Building Bazley's bound for ¹Σ⁺, ³Σ⁺ and ³Π in Be₂H⁷⁺ (line with spacings R and 3R/2, R = 0.8 bohr)

Two electrons move in the continuum around fixed nuclei: Be(1), Be(2) and H lie on a line in that order, with spacings R and 3R/2, where R = 0.8. In atomic units Ĥ = h₁ + h₂ + 1/r₁₂, with h = −∇²/2 − 4/r_Be(1) − 4/r_Be(2) − 1/r_H. Energies omit the nuclear repulsion, 16/0.8 + 4/1.2 + 4/2 ≈ 25.333. The point group is C∞v, of whose rotations about the z axis only multiples of 45° are used to sort the states. In each of the sectors ¹Σ⁺ (totally symmetric), ³Σ⁺ and ³Π (transforming like x), the levels are E₀ ≤ E₁ ≤ …, with each multiplet counted once. Which configurations carry the lower bound on E₀?

Bounds are rounded outwards (lower ones down, upper ones up). Gaps and percentages come from the printed numbers.

The states of h below −1.9 are counted by the eigenvalues above 1 of its Birman–Schwinger kernel. Expanding that in 1950 Sturmians, with a bound on the rest, shows that eigenvalue number 31 is at most 0.984, so there are only 30: 10×σ + 6×π + 3×δ + φ. Gaussian orbitals |i⟩ approximate those, and 3×σ + 2×π more, marked °, allow for correlation. Bounds on their residuals prove h ≥ Σ eᵢ|i⟩⟨i| − 1.9(1 − P), where P projects on all 37. These are the main ones used below, with their radius about the centre of charge, their mean inverse distance from each kind of centre (which shows where they sit) and their e:

orbital | √⟨r²⟩ | ⟨1/r_Be(1)⟩ | ⟨1/r_Be(2)⟩ | ⟨1/r_H⟩ | e
1σ | 0.523 | 2.54 | 2.85 | 0.67 | −14.798
2σ | 0.636 | 2.95 | 2.66 | 0.67 | −11.921
1π | 0.919 | 1.25 | 1.31 | 0.61 | −6.665
3σ | 1.25 | 0.82 | 1.24 | 1.18 | −5.854
4σ | 1.3 | 1.19 | 0.99 | 0.82 | −5.086
5σ | 1.4 | 1.14 | 1.04 | 0.51 | −4.600
2π | 1.3 | 0.95 | 0.94 | 0.68 | −4.330
3π | 1.9 | 0.66 | 0.71 | 0.49 | −3.430
6σ | 2.0 | 0.66 | 0.81 | 0.99 | −3.225
6π | 3.3 | 0.41 | 0.44 | 0.34 | −2.069
10σ | 3.5 | 0.38 | 0.45 | 0.50 | −1.944
12σ° | 1.5 | 2.26 | 1.73 | 0.56 | −0.789
8π° | 1.6 | 1.17 | 1.76 | 0.60 | −0.300
13σ° | 1.6 | 1.33 | 2.41 | 0.77 | −0.237

Without repulsion a configuration has its bare energy, the sum of its e. A state with an electron outside P is only known to lie above −14.798 − 1.9 = −16.698, a ceiling on every bound from these orbitals. Bazley's projection restores part of the repulsion: by Cauchy–Schwarz, 1/r₁₂ is at least the operator that is (Q r₁₂ Q)⁻¹ on a set Q of configurations and 0 elsewhere, so that replacement lowers every level. A bound is set either by an eigenvalue of the matrix inside Q or by something left outside. Q starts from the lowest configuration. Each later step adds the lowest one outside if that holds the bound down, and otherwise the one that gains most at that step. The first few give a certificate: with their bare energies D on a diagonal and a rounded matrix M ≥ Q r₁₂ Q, completing squares in D + M⁻¹ − x leaves as many negative ones as there are eigenvalues below x. That is done with the exact M⁻¹ and shown rounded, without terms under 0.0005, and rounding M and x can leave it a little below the table's row for the same configurations. The conclusions use each table's last row, and not these short certificates.

¹Σ⁺ has 13·14/2 (σ⊗σ) + 8·9/2 (π⊗π) + 3·4/2 (δ⊗δ) + 1·2/2 (φ⊗φ) = 134 configurations. From above, 256 correlated Gaussians give −27.6569, which leaves 1.9391 to recover from bare (1σ)².

added to Q | its bare energy | bound set by | E₀ ≥ | recovered
(1σ)² | −14.798 − 14.798 = −29.596 | Q's matrix | −28.055 | 79.5%
(2σ)² | −11.921 − 11.921 = −23.842 | Q's matrix | −27.958 | 84.5%
1σ 3σ | −14.798 − 5.854 = −20.652 | Q's matrix | −27.928 | 86.0%
(1π)² | −6.665 − 6.665 = −13.330 | Q's matrix | −27.918 | 86.5%
1σ 13σ° | −14.798 − 0.237 = −15.035 | Q's matrix | −27.910 | 86.9%
1σ 6σ | −14.798 − 3.225 = −18.023 | Q's matrix | −27.899 | 87.5%
1σ 10σ | −14.798 − 1.944 = −16.742 | Q's matrix | −27.890 | 88.0%
all 134 |  | Q's matrix | −27.773 | 94.0%

For the first three, with x = −27.932:

rows of M | rows of M⁻¹, to four decimals | diagonal of D + M⁻¹ − x
0.650  −0.196  −0.143 | 1.7001  0.4209  0.1580 | 0.0361
−0.196  0.758  0.090 | 0.4209  1.4344  −0.0531 | 5.5244
−0.143  0.090  1.299 | 0.1580  −0.0531  0.7909 | 8.0709

The quadratic form is about 8.071(v₃ + 0.020v₁ − 0.007v₂)² + 5.524(v₂ + 0.076v₁)² + 0.0008v₁². Outside Q nothing is below 1σ 2σ at −26.719, so E₀ ≥ −27.932, against the table's −27.928.

³Σ⁺ has 13·12/2 (σ⊗σ) + 8·7/2 (π⊗π) + 3·2/2 (δ⊗δ) = 109 configurations. From above, 256 correlated Gaussians give −25.4829, which leaves 1.2361 to recover from bare 1σ 2σ.

added to Q | its bare energy | bound set by | E₀ ≥ | recovered
1σ 2σ | −14.798 − 11.921 = −26.719 | Q's matrix | −25.620 | 88.9%
2σ 3σ | −11.921 − 5.854 = −17.775 | Q's matrix | −25.601 | 90.4%
2σ 5σ | −11.921 − 4.600 = −16.521 | Q's matrix | −25.592 | 91.2%
2σ 6σ | −11.921 − 3.225 = −15.146 | Q's matrix | −25.585 | 91.7%
2σ 13σ° | −11.921 − 0.237 = −12.158 | Q's matrix | −25.576 | 92.5%
2σ 10σ | −11.921 − 1.944 = −13.865 | Q's matrix | −25.570 | 93.0%
2σ 12σ° | −11.921 − 0.789 = −12.710 | Q's matrix | −25.562 | 93.6%
all 109 |  | Q's matrix | −25.519 | 97.1%

For the first three, with x = −25.594:

rows of M | rows of M⁻¹, to four decimals | diagonal of D + M⁻¹ − x
0.910  −0.153  −0.093 | 1.1290  0.1283  0.0831 | 0.0040
−0.153  1.400  −0.083 | 0.1283  0.7314  0.0522 | 8.5504
−0.093  −0.083  1.391 | 0.0831  0.0522  0.7276 | 9.8006

The quadratic form is about 9.801(v₃ + 0.008v₁ + 0.005v₂)² + 8.550(v₂ + 0.015v₁)² + 0.0014v₁². Outside Q nothing is below 1σ 3σ at −20.652, so E₀ ≥ −25.594, against the table's −25.592.

³Π has 13·8 (σ⊗π) + 8·3 (π⊗δ) + 3·1 (δ⊗φ) = 131 configurations. From above, 256 correlated Gaussians give −20.3381, which leaves 1.1249 to recover from bare 1σ 1π.

added to Q | its bare energy | bound set by | E₀ ≥ | recovered
1σ 1π | −14.798 − 6.665 = −21.463 | Q's matrix | −20.479 | 87.5%
1σ 3π | −14.798 − 3.430 = −18.228 | Q's matrix | −20.455 | 89.6%
2σ 2π | −11.921 − 4.330 = −16.251 | Q's matrix | −20.444 | 90.6%
1σ 8π° | −14.798 − 0.300 = −15.098 | Q's matrix | −20.436 | 91.3%
1σ 6π | −14.798 − 2.069 = −16.867 | Q's matrix | −20.424 | 92.4%
1π 3σ | −6.665 − 5.854 = −12.519 | Q's matrix | −20.415 | 93.2%
1π 4σ | −6.665 − 5.086 = −11.751 | Q's matrix | −20.411 | 93.5%
all 131 |  | Q's matrix | −20.370 | 97.2%

For the first three, with x = −20.446:

rows of M | rows of M⁻¹, to four decimals | diagonal of D + M⁻¹ − x
1.016  −0.234  −0.140 | 1.0256  0.1226  0.0953 | 0.0086
−0.234  1.888  0.089 | 0.1226  0.5459  −0.0226 | 2.7639
−0.140  0.089  1.392 | 0.0953  −0.0226  0.7294 | 4.9244

The quadratic form is about 4.924(v₃ + 0.019v₁ − 0.005v₂)² + 2.764(v₂ + 0.045v₁)² + 0.0013v₁². Outside Q nothing is below 1σ 2π at −19.128, so E₀ ≥ −20.446, against the table's −20.444.

Taking out of the full Q every configuration with an orbital of one symmetry lowers the bounds by:

orbitals | ¹Σ⁺ | ³Σ⁺ | ³Π
σ | 1.823 (to bare (1σ)²) | 1.200 (to bare 1σ 2σ) | 1.093 (to bare 1σ 1π)
π | 0.043 | 0.007 | 1.093 (to bare 1σ 1π)
δ | under 0.001 | under 0.001 | 0.006
φ | under 0.001 | unused | under 0.001

The full bounds took 24 s. In the vector that attains each (uncertified), the slack comes from the projected repulsion and from replacing h by e. Those two parts reach from the unrounded bound up to that vector's own true energy, and so need not add up to the gap to the Gaussians' upper bound. That gap is also given relative to the ionization energy (the ion's ground energy, from a separate trial function, less this level's upper bound: −14.790 + 27.656 = 12.866 for ¹Σ⁺, −14.790 + 25.482 = 10.692 for ³Σ⁺, −14.790 + 20.338 = 5.548 for ³Π).

sector | leading weights | true − projected repulsion | ⟨h₁ + h₂⟩ − bare | gap
¹Σ⁺ | (1σ)² 0.987, (2σ)² 0.0093, 1σ 3σ 0.0012 | 1.8477 − 1.7397 = 0.1080 | 0.0186 | 0.1161 (0.90%)
³Σ⁺ | 1σ 2σ 0.998, 2σ 3σ 0.00038, 1σ 5σ 0.00018 | 1.2046 − 1.1879 = 0.0167 | 0.0201 | 0.0361 (0.34%)
³Π | 1σ 1π 0.993, 1σ 3π 0.0042, 2σ 2π 0.00068 | 1.0881 − 1.0642 = 0.0239 | 0.0115 | 0.0319 (0.57%)